Weighted cluster bounds for the Hubbard model on the face-centred cubic lattice at n = 1

Spin-½ electrons move on an infinite three-dimensional lattice. The bond vectors, in the lattice basis, are (1,0,0), (0,1,0), (0,0,1), (1,0,−1), (1,−1,0), (0,1,−1). Each site has twelve bonds.

  H = −Σ_bonds t T_ij + Σ_sites U d_i,

with T_ij = Σ_σ (c†_iσ c_jσ + h.c.), n_i = n_i↑ + n_i↓ and d_i = n_i↑ n_i↓. Here t = 1 and U = 10. There is n = 1 electron per site, and e is the ground-state energy per site. How well do clusters of 2 to 8 sites, and stars, bound e from below?

Bounds are rounded outwards (lower ones down, upper ones up), and levels are rounded down unless marked “about”. Unless stated otherwise, gaps and percentages come from the printed numbers.

Single bonds. Sharing each site's terms equally among its bonds writes H as a sum of two-site operators h.
  6 per cell: h = −T_12 + (5/6)(d_1 + d_2). Its covalent and even ionic singlets form [[0, −2], [−2, 5/6]]. With N = 0 to 4 electrons the lowest levels are 0, −1, 5/12 − (1/12)√601 ≥ −1.6263, −1/6 and 5/3.
A bond holds N = 2 on average, and that level lies on the levels' lower convex hull, so e ≥ 6 × [−1.6263] = −9.7578.

Stars. Give each site its own terms, with μ = 5, and half of each of its bonds. Its neighbours then enter through a single orbital 2, with hopping ½√(Σt²).
  Σt² = 12 × 1², so h = −√3 T_12 + 10 d_1 − 5 n_1, with lowest levels 0, −2.5 − 0.5√37 ≥ −5.5414, −2.5 − 0.5√73 ≥ −6.7721, −2.5 − 0.5√37 ≥ −5.5414 and 0 for N = 0 to 4.
So e ≥ −6.7721 + 5 = −1.7721.

Upper bounds come from trial states. Uncorrelated sites, filled at random so as to minimize just the on-site terms, have energy 0. A Hartree–Fock state in a doubled cell (local spins up to 0.44, hardly any net spin) gives e ≤ −0.6919. Separate rods holding 13/24 of the bonds, in matrix-product states of bond dimension 50, give e ≤ −0.4654. A gap is the distance from a lower bound to −0.6919, relative to the energy 0.6919 gained over the uncorrelated sites.

Anderson's clusters. Averaging a ground state over the lattice's symmetries keeps its energy and gives equivalent terms equal means. So if a cluster operator h has the same total coefficient, for each type of term, as one cell of H − μ Σ n_i, then e − μ = ⟨h⟩, which is at least the lowest level λ of h over all sectors of particle number and Sᶻ. Each bound has its own best μ, and a cluster's means refer to a mixture of the lowest states of h with the right density. The table gives the lower bound on e when each total is shared equally, and when the shares are optimized. Sites are named by position, so 100 is the site at (1,0,0).
row | sites | shape | bonds | largest sector | equal weights | optimized | gap | seconds
(a) | 000 001 010 | triangle | 3 | 9 | −4.1132 | −4.1132 | 494% | <0.1
(b) | 000 001 010 100 | complete graph | 6 | 36 | −2.6148 | −2.6148 | 278% | <0.1
(c) | 010 011 100 101 110 | four triangles | 8 | 100 | −2.7578 | −2.6407 | 282% | 0.2
(d) | 001 002 010 011 101 | five triangles | 8 | 100 | −2.8509 | −2.4045 | 248% | 0.3
(e) | 001 010 011 100 101 110 | eight triangles | 12 | 400 | −2.2343 | −2.2343 | 223% | 0.2
(f) | 011 012 021 101 110 111 | eight triangles | 11 | 400 | −2.4551 | −2.2307 | 222% | 0.6
(g) | 001 002 010 011 100 101 110 | eleven triangles | 15 | 1225 | −2.3148 | −2.1607 | 212% | 1
(h) | 011 012 020 021 101 110 111 | ten triangles | 14 | 1225 | −2.5117 | −2.1803 | 215% | 2
(i) | 002 003 011 012 101 102 110 111 | 14 triangles | 18 | 4900 | −2.1980 | −2.0447 | 196% | 5
(j) | 010 011 012 020 021 101 110 111 | 13 triangles | 17 | 4900 | −2.3829 | −2.0955 | 203% | 13
With equal weights (c), (d), (g), (h) and (j) each lose to some smaller cluster. Optimized, (g) with 7 sites beats every equal-weight row. At equal size, optimized (f) beats (e) despite having fewer bonds. No row reaches the star bound.

Number the sites as listed, from 1. Row (c) has bonds 12 13 15 24 25 34 35 45. Its optimized weights, at μ = 6.49, round to
  h = −2.86(T_12 + T_13 + T_24 + T_34)/4 − 3.14(T_15 + T_25 + T_35 + T_45)/4 + 6.51(d_1 + d_2 + d_3 + d_4)/4 + 3.49 d_5 − 4.06(n_1 + n_2 + n_3 + n_4)/4 − 2.43 n_5.
With 0, 1, 2, … electrons the lowest levels are about 0.00, −4.01, −7.41, −8.23, −9.05, −9.132, −9.131, −8.65, −6.97, −5.02, −2.98. The proved minimum gives e ≥ −9.1318 + 6.49 = −2.6418. A separate certificate, not shown, has less rounded coefficients, and its own minimum over all particle numbers gives −2.6407.

Row (d) has bonds 12 13 14 15 24 25 34 45. Its optimized weights, at μ = 7.27, round to
  h = −3.57(T_12 + T_15 + T_24 + T_45)/4 − 0.62(T_13 + T_34)/2 − 1.06 T_14 − 0.75 T_25 + 6.26(d_1 + d_4)/2 + 3.4(d_2 + d_5)/2 + 0.34 d_3 − 4.3(n_1 + n_4)/2 − 2.77(n_2 + n_5)/2 − 0.2 n_3.
The levels are about 0.00, −4.57, −8.58, −9.15, −9.676, −9.676, −9.674, −9.25, −8.19, −6.58, −4.54. The proved minimum gives e ≥ −9.6759 + 7.27 = −2.4059. A separate certificate with less rounded coefficients gives −2.4045.

Row (f) has bonds 12 13 14 15 16 23 26 36 45 46 56. Its optimized weights, at μ = 6.63, round to
  h = −4.56(T_12 + T_13 + T_14 + T_15 + T_26 + T_36 + T_46 + T_56)/8 − 1.01 T_16 − 0.43(T_23 + T_45)/2 + 7.07(d_1 + d_6)/2 + 2.93(d_2 + d_3 + d_4 + d_5)/4 − 4.52(n_1 + n_6)/2 − 2.11(n_2 + n_3 + n_4 + n_5)/4.
The levels are about 0.00, −4.05, −7.35, −8.05, −8.63, −8.75, −8.867, −8.858, −8.53, −8.17, −7.29, −5.55, −3.26. The proved minimum gives e ≥ −8.8669 + 6.63 = −2.2369. A separate certificate with less rounded coefficients gives −2.2307.

Row (i) has bonds 12 13 14 15 16 24 26 34 35 37 38 46 48 56 57 58 68 78. In its certificate, at μ = 6.1, h is the sum over rows of the coefficient times the average of the operators.
operators | equal share | mean at equal shares (uncertified) | optimized coefficient, rounded
T_ij, total −6:
  T_12, T_24, T_26, T_37, T_57, T_78 | 1/3 | 0.87 | −1.3
  T_13, T_15, T_34, T_48, T_56, T_68 | 1/3 | 0.82 | −2.04
  T_14, T_16, T_35, T_38, T_46, T_58 | 1/3 | 0.14 | −2.66
d_i, total 10:
  d_1, d_3, d_4, d_5, d_6, d_8 | 3/4 | 0.17 | 9.44
  d_2, d_7 | 1/4 | 0.07 | 0.56
n_i, total −6.1:
  n_1, n_3, n_4, n_5, n_6, n_8 | 3/4 | 1.06 | −5.63
  n_2, n_7 | 1/4 | 0.83 | −0.47
The levels are about 0.00, −2.57, −4.95, −6.06, −7.09, −7.61, −7.95, −8.08, −8.145, −8.09, −7.99, −7.65, −7.27, −6.16, −5.04, −3.62, −2.20. The proved minimum gives e ≥ −8.1447 + 6.1 = −2.0447. Equal weights let ⟨T_12⟩ exceed ⟨T_14⟩ by 0.73, and the optimum brings both to about 0.57.

Reweighting (i) gains 0.1533, or 10% of its gap at equal weights. By the unrounded bounds of separate runs, reweighting only T_ij gives 64% of that gain, only d_i gives 19% and only n_i gives 17%. Reweighting all but T_ij gives 19%, all but d_i gives 65% and all but n_i gives 69%.

The gap 1.3528 of (i) splits among the terms of H by the difference of their uncertified means:
term | coefficient per site | mean in the bound | in the best trial state | part of the gap
T_ij | −6 | 0.5691 | 0.2050 | 2.185
d_i | 10 | 0.1370 | 0.0538 | −0.832

Result: −1.7721 ≤ e ≤ −0.6919, a gap of 156%. The lower bound comes from the stars, as worked above.